Stark shift of acrylic acid at 100 kV/cm

Treat acrylic acid (SMILES C=CC(=O)O), with the dihedrals O(terminal)–C–C–C near 0° and O–C–O–H near 0°, as a rigid rotor with principal axes a, b and c, ignoring nuclear spin and any torsion or inversion (whose tunnelling can average away a component of a real dipole). Its calculated dipole (B3LYP/def2-SVPD) is 0.64 D along the a axis and 1.5 D along the b axis. With no angular momentum about the field, a state is a function of the field's direction n = (x, y, z) in the frame (a, b, c). In GHz, with its rounded rotational constants, a coupling of 0.5034 per D·kV/cm and L = −i n×∇ on the unit sphere,

H = 11.1 L_x² + 4.23 L_y² + 3.06 L_z² − 32.2x − 75.5y.

Bound its lowest eigenvalue E, and how well 100 kV/cm orients the dipole. All claims are about this model, not about experiment.

Bounds, including derived ones and any figure marked "at least", are rounded outwards (lower ones down, upper ones up), and the field term's minimum is rounded down. Gaps and percentages come from the printed bounds.

The field term alone gives E ≥ −82.0798. To use the kinetic energy, take Barta's bound E ≥ min Hψ/ψ with ψ = exp(k·n). The linear part of this local energy is (7.29k_x − 32.2)x + (14.16k_y − 75.5)y, when k_z = 0, and the rest is −11.1(n×k)_x² − 4.23(n×k)_y² − 3.06(n×k)_z². Cancelling the linear part, with k ≈ (4.42, 5.33, 0), proves E ≥ −399, worse than before. The better choice k = (0.9, 1.7, 0) has

Hψ/ψ ≈ −25.639x − 51.428y − 8.843x² + 9.364xy − 2.479y² − 35.505z².

Add 35.51(x² + y² + z² − 1), which is zero, and complete the squares:

26.67(x + 0.1756y − 0.4807)² + 32.21(y − 0.7285)² + 0.0047z² − 58.765.

Done in exact fractions, this gives E ≥ −58.77.

From above, k = (1.2, 2.2, 0) has |⟨n⟩| = coth 2|k| − 1/(2|k|) = 0.800567, with |k| = 2.50599, and energy (0.800567/2.50599)(3.645·1.2² + 7.08·2.2² − 32.2·1.2 − 75.5·2.2). Hence E ≤ −52.78.

For a convergent ladder, keep the spherical harmonics up to J, and within the rest replace the field term by its minimum, about −82.0798. That lowers H and leaves only shell J + 1 coupled; higher shells lie above 3.06(J + 2)(J + 3) − 82.0798. At J = 0 the coupled levels solve E = −32.2²/[3(−74.79 − E)] − 75.5²/[3(−67.92 − E)], the rest of shell 1 lies at −66.75, and the bound is the least of all these.

J | lower | Ritz (upper) | gap/|E| | time
0 | −94 | 0 | 176% | 6 ms
1 | −78 | −41 | 69% | 6 ms
2 | −62 | −51 | 21% | 6 ms
3 | −53.93 | −53.12 | 1.5% | 5 ms
4 | −53.415 | −53.373 | 0.079% | 8 ms
5 | −53.3947 | −53.3929 | 0.0034% | 10 ms
6 | −53.393992 | −53.393945 | 8.8×10⁻⁵% | 10 ms
7 | −53.393978 | −53.393976 | 3.7×10⁻⁶% | 10 ms

So the exponentials miss E by 10% from below and 1.1% from above, and the ladder passes them at J = 3 and J = 3. Second-order perturbation theory, −(32.2²/7.29 + 75.5²/14.16)/3 = −182, is too low by at least 120. Harmonic libration about the field, with quanta 22.41 and 40.60, gives half their sum less 82.0798, or −50.57, too high by at least 2.8. Taken alone, the dipole along a gives [−18.778, −18.777] and the dipole along b gives [−47.106, −47.105]; their sum is too low by at least 12.

E is concave in the field, and its slope against the relative field is −√(32.2² + 75.5²)⟨cos⟩, for the angle between dipole and field. At 99 and 101 kV/cm it is at least −52.73235 and −54.05642, against at most −53.39397 midway. So (−52.73235 + 53.39397)/0.01 ≤ √(32.2² + 75.5²)⟨cos⟩ ≤ (−53.39397 + 54.05642)/0.01, and for acrylic acid ⟨cos⟩ lies in [0.8060, 0.8071]. The last Ritz state has ⟨n⟩ = (0.372, 0.718, 0), uncertified, for a dipole along (0.392, 0.92, 0). The next eigenvalue of this H, 7.29 above E without a field, lies in [−30.78108, −30.78105] by the last row's matrices, which is 22.6128 to 22.6130 above it.

Gaps and ratios use the printed bounds unless stated. Intermediate decimals and uncertified values are each rounded from full precision. The comparisons with E use the table's best bounds, which are tighter than the worked exponentials'.